Weighted cluster bounds for the Emery model on the CuO chain

Spin-½ holes move on an infinite one-dimensional lattice with sites A and B in each cell. A is copper, and the rest oxygen. Each cell's bonds, with the far end's cell offset in brackets, are A–B, B–A(1). Each site has two bonds.

  H = −Σ_bonds t T_ij + Σ_sites [U d_i + ε n_i],

with T_ij = Σ_σ (c†_iσ c_jσ + h.c.), n_i = n_i↑ + n_i↓ and d_i = n_i↑ n_i↓. Here t = 1; U = 10, ε = 0 on A; U = 4, ε = 3 on B. There are n = 3/8 holes per site, or 3/4 per cell, and e is the ground-state energy per site. How well do clusters of 2 to 8 sites, and stars, bound e from below?

Bounds are rounded outwards (lower ones down, upper ones up), and levels are rounded down unless marked “about”. Unless stated otherwise, gaps and percentages come from the printed numbers.

Single bonds. Sharing each site's terms equally among its bonds writes H as a sum of two-site operators h.
  2 per cell (1 = A, 2 = B): h = −T_12 + 5 d_1 + 2 d_2 + 1.5 n_2. Its covalent and even ionic singlets form [[1.5, −2], [−2, 5]]. With N = 0 to 4 holes the lowest levels are 0, −0.5, 3.25 − 0.25√113 ≥ 0.5924, 4.5 and 10.
A bond holds N = 3/4 on average, and the cheapest mixture has N = 0 and 1, with weights 1/4 and 3/4, so e ≥ 1/4 × (0) + 3/4 × (−0.5) = −0.3750.

Stars. Give each site its own terms, with μ = 0.5, and half of each of its bonds. Its neighbours then enter through a single orbital 2, with hopping ½√(Σt²).
  A: Σt² = 2 × 1², so h = −√0.5 T_12 + 10 d_1 − 0.5 n_1, with lowest levels 0, −1, −1.3420, 4.25 − 0.75√41 ≥ −0.5524 and 9 for N = 0 to 4.
  B: Σt² = 2 × 1², so h = −√0.5 T_12 + 4 d_1 + 2.5 n_1, with lowest levels 0, 1.25 − 0.25√33 ≥ −0.1862, −0.3629, 5.75 − 0.25√177 ≥ 2.4239 and 9 for N = 0 to 4.
So e ≥ [−1.3420 − 0.3629 + 0.5 × 0.75]/2 ≥ −0.6650.

Upper bounds come from trial states. Uncorrelated sites, filled at random so as to minimize just the on-site terms, have energy 0. A Hartree–Fock state (local spins up to 0.32, a net spin of 0.19 per site) gives e ≤ −0.25767. Matrix-product states of bond dimension 16, 40 and 100 give e ≤ −0.27002, −0.27066 and −0.27075. A gap is the distance from a lower bound to −0.27075, relative to the energy 0.27075 gained over the uncorrelated sites.

Anderson's clusters. Averaging a ground state over the lattice's symmetries keeps its energy and gives equivalent terms equal means. So if a cluster operator h has the same total coefficient, for each type of term, as one cell of H − μ Σ n_i, then 2e − 0.75μ = ⟨h⟩, which is at least the lowest level λ of h over all sectors of particle number and Sᶻ. Each bound has its own best μ, and a cluster's means refer to a mixture of the lowest states of h with the right density. The table gives the lower bound on e when each total is shared equally, and when the shares are optimized. Sites are named by position, so B1 is site B of cell 1.
row | sites | bonds | largest sector | equal weights | optimized | gap | seconds
(a) | A0 B0 A1 | 2 | 9 | −0.30093 | −0.30093 | 11% | <0.1
(b) | A0 B0 A1 B1 | 3 | 36 | −0.33155 | −0.29469 | 8.8% | <0.1
(c) | A0 B0 A1 B1 A2 | 4 | 100 | −0.29347 | −0.29083 | 7.4% | <0.1
(d) | A0 B0 A1 B1 A2 B2 | 5 | 400 | −0.31407 | −0.28540 | 5.4% | 0.3
(e) | A0 B0 A1 B1 A2 B2 A3 | 6 | 1225 | −0.28317 | −0.28062 | 3.6% | 0.7
(f) | A0 B0 A1 B1 A2 B2 A3 B3 | 7 | 4900 | −0.30447 | −0.28034 | 3.5% | 26
With equal weights (b), (d) and (f) each lose to some smaller cluster. Optimized, (e) with 7 sites beats every equal-weight row.

Number the sites as listed, from 1. Row (b) has bonds 12 23 34. Its optimized weights, at μ = −0.3, round to
  h = −0.9 T_12 − 0.93 T_23 − 0.17 T_34 + 4.44 d_1 + 5.56 d_3 + 3.89 d_2 + 0.11 d_4 + 3.07 n_2 + 0.23 n_4 + 0.14 n_1 + 0.16 n_3.
With 0, 1, 2, … holes the lowest levels are about 0.00, −0.363, −0.366, −0.13, 0.28, 2.75, 7.32, 13.53, 21.20. The proved minimum gives e ≥ [−0.36567 − 0.3 × 0.75]/2 ≥ −0.29534. A separate certificate, not shown, has less rounded coefficients, and its own minimum over all particle numbers gives −0.29469.

Row (c) has bonds 12 23 34 45. Its optimized weights, at μ = −0.12, round to
  h = −0.9(T_12 + T_45)/2 − 1.1(T_23 + T_34)/2 + 4.38(d_1 + d_5)/2 + 5.62 d_3 + 4(d_2 + d_4)/2 + 3.12(n_2 + n_4)/2 + 0.02(n_1 + n_5)/2 + 0.1 n_3.
The levels are about 0.00, −0.35, −0.492, −0.491, 0.61, 2.05, 4.34, 6.93, 10.45, 14.50, 20.48. The proved minimum gives e ≥ [−0.49176 − 0.12 × 0.75]/2 = −0.29088. A separate certificate with less rounded coefficients gives −0.29083.

Row (d) has bonds 12 23 34 45 56. Its optimized weights, at μ = −0.19, round to
  h = −0.35 T_12 − 0.43 T_23 − 0.6 T_34 − 0.55 T_45 − 0.07 T_56 + 1.63 d_1 + 5.17 d_3 + 3.2 d_5 + 1.43 d_2 + 2.52 d_4 + 0.05 d_6 + 1.25 n_2 + 1.87 n_4 + 0.07 n_6 + 0.02 n_1 + 0.11 n_3 + 0.06 n_5.
The levels are about 0.00, −0.31, −0.429, −0.425, −0.36, −0.20, 0.76, 2.37, 4.24, 7.13, 10.45, 15.10, 20.76. The proved minimum gives e ≥ [−0.42949 − 0.19 × 0.75]/2 ≥ −0.28600. A separate certificate with less rounded coefficients gives −0.28540.

Row (e) has bonds 12 23 34 45 56 67. In its certificate, at μ = −0.33, h is the sum over rows of the coefficient times the average of the operators.
operators | equal share | mean at equal shares (uncertified) | optimized coefficient, rounded
T_ij, total −2:
  T_12, T_67 | 1/3 | 0.50 | −0.45
  T_23, T_56 | 1/3 | 0.50 | −0.57
  T_34, T_45 | 1/3 | 0.48 | −0.98
d_i on A, total 10:
  d_1, d_7 | 1/2 | 0.0006 | 2.08
  d_3, d_5 | 1/2 | 0.003 | 7.92
d_i on B, total 4:
  d_2, d_6 | 2/3 | 0.002 | 1.82
  d_4 | 1/3 | 0.002 | 2.18
n_i on B, total 3.33:
  n_2, n_6 | 2/3 | 0.14 | 1.69
  n_4 | 1/3 | 0.13 | 1.64
n_i on A, total 0.33:
  n_1, n_7 | 1/2 | 0.59 | 0.1
  n_3, n_5 | 1/2 | 0.64 | 0.23
The levels are about 0.00, −0.23, −0.314, −0.314, −0.26, 0.39, 1.08, 2.27, 3.48, 5.04, 6.87, 8.84, 12.37, 16.65, 21.32. The proved minimum gives e ≥ [−0.31378 − 0.33 × 0.75]/2 = −0.28064. A separate certificate with less rounded coefficients gives −0.28062. Equal weights let ⟨n_3⟩ exceed ⟨n_1⟩ by 0.05, and the optimum brings both to about 0.62.

Reweighting (e) gains 0.00255, or 21% of its gap at equal weights. By the unrounded bounds of separate runs, reweighting only d_i gives 37% of that gain, only n_i gives 15% and only T_ij gives 2%. Reweighting all but d_i gives 33%, all but n_i gives 46% and all but T_ij gives 50%.

The gap 0.00987 of (e) splits among the terms of H by the difference of their uncertified means:
term | coefficient per site | mean in the bound | in the best trial state | part of the gap
T_ij | −1 | 0.48655 | 0.46763 | 0.01892
d_i on A | 5 | 0.00139 | 0.00117 | −0.00110
d_i on B | 2 | 0.00158 | 0.00148 | −0.00020
n_i on B | 1.5 | 0.13057 | 0.12537 | −0.00780
These approximate parts add up to 0.00982.

Result: −0.28034 ≤ e ≤ −0.27075, a gap of 3.5%. The lower bound comes from row (f), by a separate certificate that is not shown. The best mean-field energy found, −0.25767, is too high by 0.01308 to 0.02267.